The ⁴I terms of h¹⁹ with a reversed quadrupole force: a test of Hund's second rule by pair counting

19 electrons occupy the 22 states of one l = 5 shell, without spin–orbit coupling. With n_λ the number of pairs of orbital angular momentum λ,
H = 100 n₀ − 84 n₁ − 49 n₂ − 72 n₃ − 14 n₄ − 6 n₅ + 49 n₆ + 41 n₇ + 59 n₈ − 18 n₉ − 39 n₁₀,
scaled and rounded from Coulomb repulsion on a sphere's surface, with the monopole part dropped and the quadrupole part reversed. Bound E, the lowest of the two ⁴I terms, and compare it with the term that Hund's rules pick.

Bounds are rounded outwards (lower ones down, upper ones up), the certificate's collected terms down, and the distance to Hund's term down. Gaps and percentages come from the printed numbers.

Hund's term ⁴Q occurs once and contains the determinant with m = 5, …, −5 up and m = 5, 4, 3, 2, 1, 0, −1, −2 down. That has n₀ = 8/11, n₁ = 72/11, n₂ = 40/11, n₃ = 168/11, n₄ = 72/11, n₅ = 24, n₆ = 104/11, n₇ ≈ 33.43, n₈ = 136/11, n₉ ≈ 43.75 and n₁₀ = 168/11, so, from the unrounded numbers, E(⁴Q) ≈ −810.17.

Minimizing ⟨H⟩ over mean n_λ ≥ 0, under conditions that every state obeys, bounds E from below. Of the 171 pairs, spin 3/2 makes Y = n₁ + n₃ + n₅ + n₇ + n₉ = S(S + 1)/2 + 3·19·17/8 = 123 triplets. L = 6 fixes X = 2 n₁ + 6 n₂ + 12 n₃ + 20 n₄ + 30 n₅ + 42 n₆ + 56 n₇ + 72 n₈ + 90 n₉ + 110 n₁₀ at 42 + 19·17·30 = 9732. So E ≥ −9049.5, at n₁ ≈ 75.20, n₉ ≈ 47.80 and n₁₀ = 48. The squares of the charge and spin multipoles of rank k ≤ 10 can't be negative: G_k = 19 + 2 Σ R_k n_λ ≥ 0 and G′_k = 57 + 2 (Σ_(λ odd) − 3 Σ_(λ even)) R_k n_λ ≥ 0, with the 6j symbol R_k = 11(−1)^λ{5 5 λ; 5 5 k}. The three holes form pairs too. In a channel of w = 2λ + 1 (singlet) or 3(2λ + 1) (triplet) states, reordering the operators counts h_λ = n_λ + w(1 − 2·19/22) ≥ 0 of them, so n₀ ≥ 8/11, n₁ ≥ 72/11, n₂ ≥ 40/11, n₃ ≥ 168/11, n₄ ≥ 72/11, n₅ ≥ 24, n₆ ≥ 104/11, n₇ ≥ 360/11, n₈ ≥ 136/11, n₉ ≥ 456/11 and n₁₀ ≥ 168/11. With v particles unpaired (the seniority), the quasi-spin Casimir gives n₀ = (19 − v)(5 − v)/44. Only v = 3 occurs here, so n₀ = 8/11.

Each step imposes the violated condition that raises the bound most. Only the closest runners-up are named, and bounds come from the unrounded minima.
1. Imposing n₇ ≥ 360/11 gives E ≥ −6284.1, at n₁ ≈ 62.56, n₇ = 360/11, n₉ ≈ 27.71 and n₁₀ = 48. In its place, G′₃ (which was −202) would give −7262.2, n₈ ≥ 136/11 would give −7485.5 and G₁₀ (which was −106) would give −7540.9.
2. Imposing n₈ ≥ 136/11 gives E ≥ −4720.1, at n₁ ≈ 57.22, n₇ = 360/11, n₈ = 136/11, n₉ ≈ 33.05 and n₁₀ = 392/11. In its place, G′₁ (which was −281) would give −4908.1, n₅ ≥ 24 would give −4916.1 and G′₃ (which was −160) would give −4949.0.
3. Imposing n₅ ≥ 24 gives E ≥ −3352.1, at n₁ ≈ 40.86, n₅ = 24, n₇ = 360/11, n₈ = 136/11, n₉ ≈ 25.42 and n₁₀ = 392/11. In its place, n₆ ≥ 104/11 would give −3405.9.
4. Imposing n₆ ≥ 104/11 gives E ≥ −2037.9, at n₁ ≈ 33.55, n₅ = 24, n₆ = 104/11, n₇ = 360/11, n₈ = 136/11, n₉ ≈ 32.72 and n₁₀ = 288/11. In its place, G′₁ (which was −218) would give −2283.3.
5. G′₁ = 57 + (90 n₀ − 29 n₁ + 81 n₂ − 24 n₃ + 60 n₄ − 15 n₅ + 27 n₆ − 2 n₇ − 18 n₈ + 15 n₉ − 75 n₁₀)/15 is −132 there. Imposing G′₁ ≥ 0 gives E ≥ −1389.4, at n₁ ≈ 22.28, n₂ ≈ 9.54, n₅ = 24, n₆ = 104/11, n₇ = 360/11, n₈ = 136/11, n₉ ≈ 43.99 and n₁₀ ≈ 16.65. In its place, n₄ ≥ 72/11 would give −1432.5.
6. G′₇ = 57 + (19890 n₀ − 442 n₁ − 10098 n₂ + 408 n₃ + 8160 n₄ + 255 n₅ − 7317 n₆ − 2397 n₇ − 3267 n₈ − 255 n₉ − 75 n₁₀)/3315 is −33.7 there. Imposing G′₇ ≥ 0 gives E ≥ −1167.4, at n₁ ≈ 22.28, n₂ ≈ 3.83, n₄ ≈ 6.60, n₅ = 24, n₆ = 104/11, n₇ = 360/11, n₈ = 136/11, n₉ ≈ 43.99 and n₁₀ ≈ 15.76. In its place, n₄ ≥ 72/11 would give −1169.2.
7. Imposing n₀ ≥ 8/11 gives E ≥ −1102.9, at n₀ = 8/11, n₁ ≈ 22.28, n₂ ≈ 4.20, n₄ ≈ 5.28, n₅ = 24, n₆ = 104/11, n₇ = 360/11, n₈ = 136/11, n₉ ≈ 43.99 and n₁₀ ≈ 15.98. In its place, G₁₀ (which was −14) would give −1119.3.
8. G₃ = 19 − (2730 n₀ + 2184 n₁ + 1232 n₂ + 129 n₃ − 805 n₄ − 1260 n₅ − 1036 n₆ − 168 n₇ + 924 n₈ + 1260 n₉ − 900 n₁₀)/1365 is −23.9 there. Imposing G₃ ≥ 0 gives E ≥ −1053.1, at n₀ = 8/11, n₁ ≈ 6.796, n₂ ≈ 4.936, n₃ ≈ 17.471, n₄ ≈ 4.426, n₅ = 24, n₆ = 104/11, n₇ = 360/11, n₈ = 136/11, n₉ ≈ 42.006 and n₁₀ ≈ 16.092. In its place, G₅ (which was −29) would give −1058.9.
9. Imposing n₄ ≥ 72/11 gives E ≥ −990.3, at n₀ = 8/11, n₁ ≈ 8.48, n₂ ≈ 3.10, n₃ ≈ 15.57, n₄ = 72/11, n₅ = 24, n₆ = 104/11, n₇ = 360/11, n₈ = 136/11, n₉ ≈ 42.22 and n₁₀ ≈ 15.81. In its place, G₉ (which was −0.44) would give −1047.6.
10. Imposing n₂ ≥ 40/11 gives E ≥ −952.8, at n₀ = 8/11, n₁ ≈ 7.60, n₂ = 40/11, n₃ ≈ 15.85, n₄ = 72/11, n₅ = 24, n₆ = 104/11, n₇ = 360/11, n₈ = 136/11, n₉ ≈ 42.82 and n₁₀ = 168/11. In its place, G₁₀ (which was −1.0) would give −984.6.
Now all 31 hold. For a certificate, subtract the conditions with rounded multipliers, collect terms, and give all 171 pairs the lowest coefficient:
H ≥ H − 80.381 h₇ − 129.79 h₈ − 49.731 h₅ − 137.04 h₆ − 227.21 h₀ − 3.15 G₃ − 90.538 h₄ − 70.4 h₂ − 40.5 (Y − 123) − 0.72577 (X − 9732)
≥ 19723.2218 − 120.9100 n₀ − 120.9116 n₁ − 120.9116 n₂ − 120.9116 n₃ − 120.9111 n₄ − 120.9118 n₅ − 120.9132 n₆ − 120.9119 n₇ − 120.9132 n₈ − 120.9117 n₉ − 120.9117 n₁₀
≥ 19723.2218 − 171·120.9132 ≥ −953.0. The unrounded certificate, which isn't printed, proves the stronger −952.8.

The best ⁴I vector in 7 determinants, with n_λ ≈ 0.73, 7.35, 3.64, 15.31, 6.55, 24.97, 9.45, 32.91, 12.36, 42.46, 15.27, gives E ≤ −884.6. Its excess of 68.4 over −953.0 comes from the certificate's terms (multiplier times value in the unrounded state), led by 49.731·0.966 for h₅ (70%), 80.381·0.183 for h₇ (22%) and 3.15·1.69 for G₃ (8%). The linear program (9 ms) leaves a gap of 92% of 74.4, that vector's distance to ⁴Q. For O cubic in the fermion operators, O†O + OO† ≥ 0 has no three-body part. These T1 and T2 conditions (0.2 s) raise the bound to −951.6 (gap 90%).
So −141.5 ≤ E − E(⁴Q) ≤ −74.4, with the lower bound from the run with T1 and T2, whose own certificate isn't printed. The trial state proves that ⁴Q isn't the ground term.

Lower and upper bounds on the lowest term of each of these types, measured from ⁴Q:
term | how many | linear program | + T1, T2 | at most
⁴D | 1 | −168.8 | −167.7 | −35.3
⁴F | 1 | −164.4 | −163.4 | 4.0
⁴G | 2 | −158.6 | −157.6 | −149.8
⁴H | 1 | −151.4 | −150.3 | −115.8
⁴I | 2 | −142.7 | −141.5 | −74.4
⁴K | 1 | −132.5 | −131.2 | −38.1
⁴L | 1 | −120.9 | −119.3 | −44.4
⁴M | 1 | −107.8 | −105.7 | 75.6
⁴N | 1 | −93.3 | −81.5 | −1.6